10 repelling beads joined by 11 springs

Classical beads a to j move in a plane. Each of the springs ab, bc, bh, bj, cd, de, ef, eg, ei, gh, ij has the energy r²/2, and each of the 45 pairs of beads adds 1/r², r being their distance. Springs can cross. Enclose the lowest energy E₀.

Bounds are rounded outwards (lower ones down, upper ones up), the best c down, and energies in other dimensions up. Unless stated otherwise, gaps come from the printed bounds.

For any w > 0, 1/r² ≥ m(w) − wr²/2 with m = √(2w), and equality at w = 2/r⁴. Giving each pair a weight w leaves Σ m(w) plus a quadratic form in the positions, with the matrix Ω = L − L(w), where L is the springs' graph Laplacian and L(w) that of the weights. So Ω ⪰ 0 proves E₀ ≥ Σ m(w).

Equal weights. The degrees are 1, 4, 2, 2, 4, 1, 2, 2, 2, 2, and det(λ − L) = λ(λ − 1)³(λ − 2)(λ − 3)²(λ − 5)(λ² − 6λ + 3). Its lowest nonzero root, 0.5505, must cover the eigenvalue 10w of L(w), so w = 0.05505 and E₀ ≥ 14.93.

Paths. There are 11, 18, 13, 2, 1 pairs at graph distances D = 1, 2, 3, 4, 5. Try w = c/D⁴. By Cauchy–Schwarz a pair's r² is at most D times the sum of r² along a shortest path, so it loads each spring there by c/D³, shared equally among such paths. The loads, divided by c, are
bc bh bj de eg ei: 1 + 4/8 + (10/3)/27 + (2/3)/64 + (1/3)/125 = 1.6365
ab ef: 1 + 3/8 + 3/27 + 1/64 + 1/125 = 1.5097
cd gh ij: 1 + 2/8 + (13/3)/27 + (2/3)/64 + (1/3)/125 = 1.4236
Loads up to 1 keep Ω ⪰ 0, so c ≈ 0.611. The unrounded c gives m ≈ 1.1055, 0.2764, 0.1228, 0.0691, 0.0442 and E₀ ≥ 18.91. Testing Ω directly allows c = 0.7224, for 20.56.

Free weights. E is convex in the Gram matrix of the beads, so its minimum in 9 dimensions is easy to find, and its unrounded distances give the best w, here rounded down.
pairs | D | r | w | m | r in 2D
ab ef | 1 | 1.351 | 0.6 | 1.0954 | 1.32
bc bh bj de eg ei | 1 | 1.435 | 0.472 | 0.9716 | 1.09–1.69
cd gh ij | 1 | 1.342 | 0.616 | 1.1100 | 1.14–1.53
ac ah aj df fg fi | 2 | 2.383 | 0.0619 | 0.3519 | 2.41–2.64
bd bg bi ce eh ej | 2 | 2.376 | 0.0627 | 0.3541 | 2.23–2.82
ch cj dg di gi hj | 2 | 2.202 | 0.0851 | 0.4126 | 1.45–2.88
ad ag ai cf fh fj | 3 | 3.590 | 0.012 | 0.1549 | 3.55–4.01
be | 3 | 2.672 | 0.0392 | 0.2800 | 3.31
cg ci dh dj gj hi | 3 | 2.578 | 0.0452 | 0.3007 | 1.97–3.26
ae bf | 4 | 4.023 | 0.00763 | 0.1235 | 4.63
af | 5 | 5.374 | 0.00239 | 0.0691 | 5.96
Ω has the diagonal 0.168, 1.749, 0.515, 0.515, 1.749, 0.168, 0.515, 0.515, 0.515, 0.515, and exact elimination finds only the positive pivots 0.168, 0.798, 0.310, 0.120, 0.123, 0.006, 0.217, 0.0005, 0.008. So E₀ ≥ 21.39. Weights of 14 digits (<0.01 s) give 21.40, and with the best of 150 descents in 2D,
21.40 ≤ E₀ ≤ 23.32.

Relative to the upper bound, the gap is 36% with equal weights, 19% with paths, 12% with the best c and 8.2% with free weights. The relaxed optimum spans 3 dimensions (numerically), with Σx² = 20.7, 4.85, 4.85 along its principal axes. The trial has Σx² = 26.2, 8.30. Of the gap, from unrounded values, 5.5% is the quadratic form Ω, and the tangents lose 94.5%, led by the rows of ch (37.8%), bc (27.3%) and cg (13.0%). The best energies found in 1D (36.31) and in 3D (21.41) obey the same bound.